Exactly solvable pieces for the mixed-spin (1, 3/2) Heisenberg model on a bond-depleted body-centred cubic lattice, J = (1, 3/4, 1/4, 1/2)

Spins 1 (A and B sites) and 3/2 (C sites) sit on an infinite body-centred cubic lattice with 2/5 of its bonds removed. Its 3D cell has five sites (A1, A2, B1, B2, C), and A2(1,1,0) is A2 shifted by (1,1,0) cells. Each cell's twelve bonds form four symmetry classes:
class 1, J₁ = 1: A1–A2, A1–A2(1,1,0) (making chains)
class 2, J₂ = 3/4: B1–C, B1–C(−1,−1,0), B2–C(0,0,−1), B2–C(−1,−1,−1) (making one-dimensional strands)
class 3, J₃ = 1/4: A1–A2(1,0,0), A1–A2(0,1,0) (making chains)
class 4, J₄ = 1/2: A1–B1, A1–B1(−1,1,0), A2–B2, A2–B2(−1,1,0) (making chains)
H = Σ J Sᵢ·Sⱼ counts each bond once, with ħ = 1. Bound the ground-state energy per site, e.

Decimal bounds are rounded outwards (lower ones down, upper ones up). Gaps and percentages come from the printed numbers.

Let cₖ be the mean of ⟨S·S⟩ over class k. The classes have 2/5, 4/5, 2/5 and 4/5 bonds per site, so e = (2/5)c₁ + (3/5)c₂ + (1/10)c₃ + (2/5)c₄. An operator inequality on a small piece, averaged over its symmetry copies, constrains c₁, c₂, c₃ and c₄ in any state. Minimizing e under such constraints gives a lower bound. A piece's sites are numbered as listed, and a sum of spins shares its letter with its quantum number.

Single bonds allow −2 ≤ c₁, c₃, c₄ ≤ 1 for spins 1 and 1 and −5/2 ≤ c₂ ≤ 3/2 for spins 1 and 3/2, so e ≥ −33/10, with the optimum c = (−2, −5/2, −2, −2).

Stars.
(a) On the four-arm star {A1, A2, B1, A2(1,1,0), B1(−1,1,0)}, K = S₂+S₃+S₄+S₅ and T = S₁+K give S₁·K = (1/2)T(T+1) − (1/2)K(K+1) − 1, with minimum −5 at (K, T) = (4, 3) (next −4 at (3, 2), then −3 at (2, 1)). Its bonds 1–2, 1–4 (class 1) and 1–3, 1–5 (class 4) give 2c₁ + 2c₄ ≥ −5, which the last optimum's −8 violates.
(b) On the four-arm star {C, B1, B2(0,0,1), B1(1,1,0), B2(1,1,1)}, K = S₂+S₃+S₄+S₅ and T = S₁+K give S₁·K = (1/2)T(T+1) − (1/2)K(K+1) − 15/8, with minimum −15/2 at (K, T) = (4, 5/2) (next −6 at (3, 3/2), then −9/2 at (2, 1/2)). Its four bonds of class 2 give 4c₂ ≥ −15/2, which the last optimum's −10 violates.
(c) On the six-arm star {A1, A2, B1, A2(1,0,0), A2(0,1,0), A2(1,1,0), B1(−1,1,0)}, K = S₂+…+S₇ and T = S₁+K give S₁·K = (1/2)T(T+1) − (1/2)K(K+1) − 1, with minimum −7 at (K, T) = (6, 5) (next −6 at (5, 4), then −5 at (4, 3)). Its bonds 1–2, 1–6 (class 1), 1–4, 1–5 (class 3) and 1–3, 1–7 (class 4) give 2c₁ + 2c₃ + 2c₄ ≥ −7, which the last optimum's −12 violates.
By (a), (b) and (c), e = (3/20)(2c₁ + 2c₄) + (3/20)(4c₂) + (1/20)(2c₁ + 2c₃ + 2c₄) ≥ −3/4 − 9/8 − 7/20 = −89/40, now at c = (−11/8, −15/8, −1, −9/8).

Complete multipartite pieces.
(d) On the square {A1, A1(1,0,0), A2(1,0,0), A2(1,1,0)} (opposite corners first), K = S₁+S₂, L = S₃+S₄ and T = K+L give K·L = (1/2)T(T+1) − (1/2)L(L+1) − (1/2)K(K+1), with minimum −6 at (K, L, T) = (2, 2, 0) (next −5 at (2, 2, 1)). Its bonds 1–4, 2–3 (class 1) and 1–3, 2–4 (class 3) give 2c₁ + 2c₃ ≥ −6, which the last optimum's −19/4 satisfies.
They gain nothing, as c = (−11/8, −15/8, −1, −9/8) still satisfies all 3 inequalities kept for these pieces. The others are 2c₃ + 2c₄ ≥ −6, from equal weights on the square {A1, B2(0,1,0), A2(1,0,0), A2(0,1,0)} (opposite corners first); and 4c₂ ≥ −8, from equal weights on the square {B1, B2(0,0,1), C, C(−1,−1,0)} (opposite corners first).

Trial states give upper bounds.
Put A2 and B1 down and A1, B2 and C up, reversing with each step along the third axis. Then 2 of 2, 4 of 4, 2 of 2 and 4 of 4 bonds are antiparallel, so c = (−1, −3/2, −1, −1) and e ≤ −9/5 = −1.8.
On each antiparallel bond of class 1, 2 or 4, with i up and j down, now apply exp(−2iθ SˣᵢSʸⱼ), and write s = sin θ, u = cos θ. These gates commute, and a partner of spin S shortens a site's mean spin by u^(2S). Summing 2S over a site's partners gives m = 8 (A1, A2, C) and 10 (B1, B2). With g = uᵐ⁻¹, a gated bond's ⟨S·S⟩ is multiplied by gᵢgⱼ + s(gᵢ + gⱼ), and any other's by u^(2S) for each partner that its ends don't share:
  c₁ = −u¹⁴ − 2su⁷
  c₂ = −(3/2)u¹⁶ − (3/2)su⁷ − (3/2)su⁹
  c₃ = −u¹⁶
  c₄ = −u¹⁶ − su⁷ − su⁹
At s = 0.11, c ≈ (−1.1291, −1.6751, −0.9072, −1.1167) and e ≤ −1.9941.

Each row keeps the pieces above it, except in the last column. Gaps run from the exact fractions above to the −1.9941 of the gated state, relative to its magnitude.
pieces added | inequalities kept for these pieces (the strongest for each left side) | e ≥ | gap | e ≥ from these and single bonds
single bonds | 8 | −3.3000 | 65% | −3.3000
stars | 20 | −2.2250 | 12% | −2.2250
complete multipartite pieces | 3 | −2.2250 | 12% | −2.9000
The last column also rests on:
  for complete multipartite pieces, e = (3/10)c₁ + (2/5)c₄ + (1/20)(2c₁ + 2c₃) + (3/20)(4c₂) ≥ −3/5 − 4/5 − 3/10 − 6/5 = −29/10
Of the inequalities kept in all rows together, 17 aren't printed above, as no bound in the table needs them.

So −2.2250 ≤ e ≤ −1.9941. The gated state leaves slack 0.5084 in (a), 0.7996 in (b) and 0.6940 in (c). Multiplied by 3/20, 3/20 and 1/20, that is 33%, 52% and 15% of the gap of 0.2309. With e ≤ −1.9941, single bonds and the lettered inequalities force c₁ ≤ 0.270; −1.875 ≤ c₂ ≤ −1.490; c₃ ≥ −1.770; c₄ ≤ 0.078.

Varying J₃ alone also uses:
  2c₁ + 2c₃ ≥ −5, from equal weights on the four-arm star {A1, A2, A2(1,0,0), A2(0,1,0), A2(1,1,0)}
  2c₃ + 2c₄ ≥ −5, from equal weights on the four-arm star {A1, B1, A2(1,0,0), A2(0,1,0), B1(−1,1,0)}
The bound is then a broken line:
J₃ | optimal c | e ≥
0 to 1 | (−11/8, −15/8, −1, −9/8) | −17/8 − (2/5)J₃
1 to 2 | (−1, −15/8, −3/2, −1) | −77/40 − (3/5)J₃